Concavity in a coupling for the quantum Blume–Capel model on a tetrahedron

The bonds ⟨ij⟩ are 1–2, 1–3, 1–4, 2–3, 2–4, 3–4. For spins 1, H = Σ J SᵢᶻSⱼᶻ + Σ D (Sᵢᶻ)² − Σ h Sᵢˣ. Bound the lowest eigenvalue E(D) over the whole range given, and at its midpoint the ground-state mean O of dH/dD, which is Σ (Sᵢᶻ)².
  (a) J = −1; h = 4; 3 ≤ D ≤ 5
  (b) J = −1; h = 4; 1 ≤ D ≤ 5

Bounds are rounded outwards (lower ones down, upper ones up). Percentages come from the rounded numbers as printed.

(a) To avoid roots, write each coefficient as ψ times √2 for every site with Sᶻ = 0. No off-diagonal element is positive, so by Perron–Frobenius some ground state is nonnegative and has every symmetry. Up to the site permutations (1 2 3 4) and (1 2), and flipping all spins, the amplitudes (with their weights) are ψ₁ on ↑↑↑↑ (2), ψ₂ on ↑↑↑0 (16), ψ₃ on ↑↑↑↓ (8), ψ₄ on ↑↑00 (48), ψ₅ on ↑↑0↓ (48), ψ₆ on ↑↑↓↓ (6), ψ₇ on ↑000 (64), ψ₈ on ↑00↓ (48), ψ₉ on 0000 (16). The weight w counts the configurations that share an amplitude, times 2 for each site with Sᶻ = 0. H is symmetric for the squared norm Σ wψ², and ⟨H⟩ = Σ wψ(Hψ)/Σ wψ². On the amplitudes, H acts as
  (Hψ)₁ = (−6 + 4D)ψ₁ − 16ψ₂
  (Hψ)₂ = −2ψ₁ + (−3 + 3D)ψ₂ − 2ψ₃ − 12ψ₄
  (Hψ)₃ = −4ψ₂ + 4Dψ₃ − 12ψ₅
  (Hψ)₄ = −4ψ₂ + (−1 + 2D)ψ₄ − 4ψ₅ − 8ψ₇
  (Hψ)₅ = −2ψ₃ − 4ψ₄ + (1 + 3D)ψ₅ − 2ψ₆ − 8ψ₈
  (Hψ)₆ = −16ψ₅ + (2 + 4D)ψ₆
  (Hψ)₇ = −6ψ₄ + Dψ₇ − 6ψ₈ − 4ψ₉
  (Hψ)₈ = −8ψ₅ − 8ψ₇ + (1 + 2D)ψ₈
  (Hψ)₉ = −16ψ₇

For any positive ψ, the lowest level is a weighted average of the entry-by-entry ratios Hψ/ψ, as the overlap of ψ with that nonnegative ground state shows. So the least ratio is a lower bound (Barta). Barta's bound at the two ends:
  at D = 3, ψ = (16, 17, 10, 20, 12, 8, 26, 17, 37) gives Hψ = (−176, −190, −92, −224, −132, −80, −292, −185, −416) and E ≥ −416/37 ≥ −11.25
  at D = 5, ψ = (7, 10, 5, 14, 7, 4, 23, 12, 41) gives Hψ = (−62, −72, −24, −126, −58, −24, −205, −108, −368) and E ≥ −9
A minimum of linear functions is concave, so in between E lies above the chord through these bounds: E ≥ −14.625 + 1.125D.

The trial state (3, 4, 2, 6, 3, 2, 9, 5, 14) gives
  E ≤ [−492 − 6016 − 832 − 30528 − 9936 − 528 − 70272 − 21840 − 32256 + (72 + 768 + 128 + 3456 + 1296 + 96 + 5184 + 2400)D]/(18 + 256 + 32 + 1728 + 432 + 24 + 5184 + 1200 + 3136) = (−172700 + 13400D)/12010,
so −10.125 ≤ E(4) ≤ −9.91. The midpoint's ground state is a trial state at both ends, so E(midpoint ± s) ≤ E(midpoint) ± sO. Thus (−9 + 9.91) ≤ O ≤ (−9.91 + 11.25), or 0.910 ≤ O ≤ 1.340. Numerically (uncertified) E(4) ≈ −9.928 and O ≈ 1.124, so the range is 38% of |O|.

(b) Now
  (Hψ)₁ = (−6 + 4D)ψ₁ − 16ψ₂
  (Hψ)₂ = −2ψ₁ + (−3 + 3D)ψ₂ − 2ψ₃ − 12ψ₄
  (Hψ)₃ = −4ψ₂ + 4Dψ₃ − 12ψ₅
  (Hψ)₄ = −4ψ₂ + (−1 + 2D)ψ₄ − 4ψ₅ − 8ψ₇
  (Hψ)₅ = −2ψ₃ − 4ψ₄ + (1 + 3D)ψ₅ − 2ψ₆ − 8ψ₈
  (Hψ)₆ = −16ψ₅ + (2 + 4D)ψ₆
  (Hψ)₇ = −6ψ₄ + Dψ₇ − 6ψ₈ − 4ψ₉
  (Hψ)₈ = −8ψ₅ − 8ψ₇ + (1 + 2D)ψ₈
  (Hψ)₉ = −16ψ₇

Barta's bound at the two ends:
  at D = 1, ψ = (51, 39, 25, 34, 24, 19, 34, 27, 38) gives Hψ = (−726, −560, −344, −490, −344, −270, −484, −383, −544) and E ≥ −245/17 ≥ −14.42
  at D = 5, ψ = (7, 10, 5, 14, 7, 4, 23, 12, 41) gives Hψ = (−62, −72, −24, −126, −58, −24, −205, −108, −368) and E ≥ −9
The chord gives E ≥ −15.775 + 1.355D.

The trial state (5, 6, 3, 7, 4, 3, 9, 6, 13) gives
  E ≤ [−1260 − 11328 − 1728 − 39984 − 16128 − 1044 − 74880 − 28224 − 29952 + (200 + 1728 + 288 + 4704 + 2304 + 216 + 5184 + 3456)D]/(50 + 576 + 72 + 2352 + 768 + 54 + 5184 + 1728 + 2704) = (−204528 + 18080D)/13488,
so −11.710 ≤ E(3) ≤ −11.14. The ends then give (−9 + 11.14)/2 ≤ O ≤ (−11.14 + 14.42)/2, or 1.070 ≤ O ≤ 1.640. Numerically E(3) ≈ −11.151 and O ≈ 1.328, so the range is 43% of |O|.